An electron and a repulsive charge in a hard sphere with an electric field and a magnetic field

In atomic units and without spin, H = ½(p + A)² + 1/r + 10z, with A = 4(−y, x, 0), in the continuum ball r < 1, with ψ = 0 at its wall. Enclose E, the lowest level with L_z = 0. Levels are counted within that sector.

Bounds are rounded outwards (lower ones and floors down, upper ones up). Gaps come from the printed numbers.

Split off U = 10z + 8(x² + y²), which is at least −10 in the ball. The rest, including 4L_z, separates, and local energies bound its first levels:
level | orbital | at least | with U = −10
1 | 1s | 7.27 | −2.73
2 | 2p | 11.92 | 1.92
3 | 3d | 18.23 | 8.23
4 | 2s | 22.79 | 12.79
5 | 4f | 25.92 | 15.92

Try f = (1 − r)Y(0, 0), where Y(ℓ, m) are normalized spherical harmonics with Condon–Shortley signs.
  zY(0, 0) = r[(√3/3)Y(1, 0)], and ⟨r⟩ = 1/2.
  (x² + y²)Y(0, 0) = r²[(2/3)Y(0, 0) − (2√5/15)Y(2, 0)], and ⟨r²⟩ = 2/7.
With ⟨½p²⟩ = 5 and ⟨1/r⟩ = 5/2, E ≤ 5 + 2.5 + 32/21 ≤ 9.03, and the variance is 23.49. Temple's bound E ≥ ⟨H⟩ − variance/(ρ − ⟨H⟩) needs a floor ρ under level 2 but above ⟨H⟩, and 1.92 is too low.

To raise it, replace U by sU − 10(1 − s), so that every level rises with s. A floor ρ for one level then stays valid at larger s. There, each negative root of (H − ρ)v = μ(H − ρ)²v in a basis gives a floor ρ + 1/μ for one of the levels below (Lehmann). With 105 polynomials, and each s chosen beforehand from their Ritz values:
s | floor used | new floors, from level 1 | seconds, given the matrices
0.2 | 15.92 for level 5 | −0.50, 4.18, 10.56, 15.11 | 0.01
0.55 | 15.11 for level 4 | 2.96, 8.20, 14.63 | 0.006
1 | 14.63 for level 3 | 6.73, 13.33 | 0.005
With ρ = 13.33 as the floor for level 2, the single function f gives about 9.024 − 23.49/4.306, so E ≥ 3.5. Four orthogonal functions, each normalized, do better:
function | row of H | row of H² | coefficient
(1 − r)Y(0, 0) | 9.024, −0.315, 3.086, −0.823 | 104.92, −25.31, 67.64, −15.76 | 10
(1 − r)(r − 1/2)Y(0, 0) | −0.315, 26.278, 2.041, −0.871 | −25.31, 971.17, 84.24, −35.55 | 1
r(1 − r)Y(1, 0) | 3.086, 2.041, 13.583, 3.333 | 67.64, 84.24, 242.60, 113.88 | −3
r²(1 − r)Y(2, 0) | −0.823, −0.871, 3.333, 21.439 | −15.76, −35.55, 113.88, 625.56 | 1
That mixture has ⟨H⟩ ≈ 830.458/111 ≈ 7.482, ⟨H²⟩ ≈ 8132.51/111 ≈ 73.27 and variance 17.3, so 4.5 ≤ E ≤ 7.5.

Lehmann's lower bound is Temple's for the best mixture. Here it and Ritz's upper bound use polynomials in r, x, y and z that vanish at the wall, and Δ ≈ 6.61 is the distance to level 2.
degree | functions | Lehmann from 13.33 | Ritz | gap/Δ | seconds, given the matrices
1 | 1 | 3.5 | 9.1 | 0.85 | 0.004
2 | 3 | 4.5 | 7.4 | 0.44 | 0.004
3 | 6 | 6.62 | 6.88 | 0.039 | 0.005
4 | 10 | 6.705 | 6.751 | 0.0070 | 0.005
5 | 15 | 6.7303 | 6.7344 | 6.2e-4 | 0.006
7 | 28 | 6.73249 | 6.73265 | 2.4e-5 | 0.005
9 | 45 | 6.73264134 | 6.73264196 | 9.4e-8 | 0.006
The first floor, 1.92, is below E itself.

The best function has ⟨z⟩ ≈ −0.351 (f has 0) and ⟨x² + y²⟩ ≈ 0.153 (f has 0.190), and its largest weights are 0.6892 on Y(0, 0), 0.2693 on Y(1, 0), 0.0382 on Y(2, 0), 0.0031 on Y(3, 0) and 1.8e-4 on Y(4, 0) (uncertified).

Scaling the applied fields:
factor | steps in s | level 2's floor before | after | lower | upper
0.1 | 1 | 10.92 | 11.94 | 7.2688 | 7.2689
0.3 | 1 | 8.92 | 12.06 | 7.2251 | 7.2252
0.7 | 2 | 4.92 | 12.65 | 7.0065 | 7.0066
1 | 3 | 1.92 | 13.33 | 6.7326 | 6.7327
1.3 | 4 | −1.08 | 14.13 | 6.3748 | 6.3749